Whole electrons as constraints: phosphorus trichloride (PCl₃) as the P–Cl1 bond stretches, (6e, 6o)

The model geometry is C3v, with these bond lengths in Å: each P–Cl 2.06. Angle: Cl1–P–Cl2 101°. From there P–Cl1 is set to r = 2.06, 3, 3.5 and 4.1 Å, the pieces moving rigidly. At each point H is the Coulomb Hamiltonian of 6 electrons in the 6 active orbitals of a ¹A′ CASSCF/def2-SVP solution, with 30 inner orbitals (19 a′, 11 a″) kept full. This finite model is defined by its integrals in double precision, and its lower bounds say nothing about the continuum.

The active orbitals are rotated to diagonalize their Löwdin population on one side of the bond, A (Cl1), assigned to A if that exceeds ½, and made natural within each side. At 4.1 Å, A has orbital 1 of these (Cs labels), where outer means beyond the valence shells:
1 (a′): Cl1 3p
2 (a″): σ(P–Cl2, P–Cl3); Cl2/Cl3 3p 70%, P 3p 28%
3 (a′): on P; P 3s 63%, P 3p 29%
4 (a′): P 3p
5 (a″): σ*(P–Cl2, P–Cl3); P 3p 61%, Cl2/Cl3 3p 20%, non-valence 15%
6 (a′): partly outer

E(r) is H's lowest singlet eigenvalue, in millihartree (mEh) from −1718.782 hartree, and the stretching energy is E(4.1 Å) − E(2.06 Å). Do the density-matrix lower bounds share out fractions of an electron, and what does it buy to forbid that?

Energy bounds are rounded outwards (lower ones down, upper ones up). The gaps and percentages that follow come from the printed numbers.

⟨H⟩ is linear in the one- and two-electron density matrices (the moments), so its minimum under conditions that every state obeys is a lower bound, here certified in interval arithmetic. The minimizing moments are called the optimum. With annihilators a, occupations n = a†a and their total N, ⟨B†B⟩ ≥ 0 for any linear combination B of monomials aa (D), a†a† (Q) or a†a (G). For aaa (T1) or a†aa (T2), the three-electron terms cancel in ⟨B†B + BB†⟩ ≥ 0. The moments are spin-invariant, and obey the sum rules ⟨X(N − 6)⟩ = ⟨XS_z⟩ = 0 for X = 1 or a†a.

A count K, meaning a sum of occupations with integer coefficients, has integer eigenvalues, so ⟨(K − j)(K − j − 1)⟩ ≥ 0 for every whole j. This cut is linear in the moments. It says that if ⟨K⟩ has the fractional part f, then K's variance is at least f(1 − f), where G only asks for 0.

Full CI gives a numerically exact trial state Ψ, and a stretching energy of 84.976 mEh. Each lower bound below is followed by its gap to the trial energy, as a share of that. N_A counts the active electrons on A, and is listed by its mean and variance (rounded and uncertified).
r | E ≤ | N_A in Ψ | E ≥ by DQG | its N_A | E ≥ by DQG+T1+T2 | its N_A
2.06 Å | −0.004 | 1.289, 0.368 | −3.34 (3.9%) | 1.287, 0.365 | −0.036 (0.038%) | 1.289, 0.368
3 Å | 60.174 | 1.155, 0.179 | 54.68 (6.5%) | 1.154, 0.177 | 60.109 (0.076%) | 1.155, 0.179
3.5 Å | 79.024 | 1.043, 0.058 | 73.22 (6.8%) | 1.046, 0.060 | 78.967 (0.067%) | 1.044, 0.058
4.1 Å | 84.972 | 1.006, 0.009 | 79.46 (6.5%) | 1.008, 0.011 | 84.936 (0.042%) | 1.006, 0.009
At 4.1 Å neither optimum clearly breaks the cut for N_A, but other counts can still be too sharp.

At 4.1 Å, Ψ has the leading weights |122100⟩ 0.962, |121101⟩ 0.011, |120120⟩ 0.011, |222000⟩ 0.0071 (digits are occupations), and the mean occupations 1.01, 2.00, 1.96, 0.99, 0.03, 0.02. The DQG optimum has 1.01, 1.99, 1.95, 0.99, 0.03, 0.03. A search over coefficients 0 and ±1 now adds, at first one at a time, cuts that are violated by over 0.001 (n with no arrow counts both spins). Each line describes the optimum under the cuts above it, only the first few are shown, and a sum marked ≈ was taken before rounding. From DQG, each line's cut is the best of up to six tried.

From DQG, where E ≥ 79.46:
K = n₁↑ + n₃↑ + n₄↑ + n₅↓ + n₆↑ − n₃↓ − n₄↓ − n₅↑ − n₆↓ has the mean 0.5038 and the variance 0.2410, below 0.5038×0.4962 = 0.2500 (in Ψ, 0.5031 and 0.2558). Imposing ⟨K(K − 1)⟩ ≥ 0 gives E ≥ 79.58, with 2.2% of the gap closed.
K = n₁ + n₂↑ + n₄ has the mean 2.9929 and the variance 0.0058, below 0.9929×0.0071 = 0.0070 (in Ψ, 2.9983 and 0.0030). Imposing ⟨(K − 2)(K − 3)⟩ ≥ 0 gains next to nothing.

At 3 Å, the orbitals are 1 [Cl1 3p, a′], 2 [σ(P–Cl2, P–Cl3), a″], 3 [on P, a′], 4 [P 3p, a′], 5 [σ*(P–Cl2, P–Cl3), a″] and 6 [partly outer, a′], with the first on A. Ψ has the leading weights |122100⟩ 0.772, |222000⟩ 0.169, |022200⟩ 0.023, |120120⟩ 0.0088, and the mean occupations 1.16, 1.99, 1.95, 0.85, 0.03, 0.02. The DQG optimum has 1.15, 1.99, 1.95, 0.85, 0.03, 0.03.

From DQG, where E ≥ 54.68:
K = n₁↑ + n₄↑ + n₆↑ has the mean 1.0170 and the variance 0.0145, below 0.0170×0.9830 = 0.0167 (in Ψ, 1.0150 and 0.0150). Imposing ⟨(K − 1)(K − 2)⟩ ≥ 0 gives E ≥ 54.79, with 2.0% of the gap closed.
K = n₁↑ + n₃↑ + n₄↑ + n₅↓ + n₆↑ − n₃↓ − n₄↓ − n₅↑ − n₆↓ has the mean 0.5764 and the variance 0.2413, below 0.5764×0.4236 = 0.2442 (in Ψ, 0.5776 and 0.2495). Imposing ⟨K(K − 1)⟩ ≥ 0 gives E ≥ 54.82, with 2.5% of the gap closed so far.

The lower bounds after up to 8 such cuts each, with the share of each gap that the cut for N_A alone closes, and that all of them close (– if the search found none violated by over 0.001 at the start, or there was no gap):
r | DQG and cuts | N_A alone | all cuts | DQG+T1+T2 and cuts | N_A alone | all cuts
2.06 Å | −3.14 (3.7%) | – | 6.0% | −0.036 (0.038%) | – | –
3 Å | 54.82 (6.3%) | – | 2.5% | 60.109 (0.076%) | – | –
3.5 Å | 73.34 (6.7%) | – | 2.1% | 78.967 (0.067%) | – | –
4.1 Å | 79.58 (6.3%) | – | 2.2% | 84.936 (0.042%) | – | –

At 4.1 Å, DQG with cuts (1.1 s, the whole search included) is still looser than DQG+T1+T2 without (0.7 s). In this orbital space the stretching energy is at least 79.46 − (−0.004) = 79.464 mEh by DQG, and at least 84.936 − (−0.004) = 84.94 by DQG+T1+T2.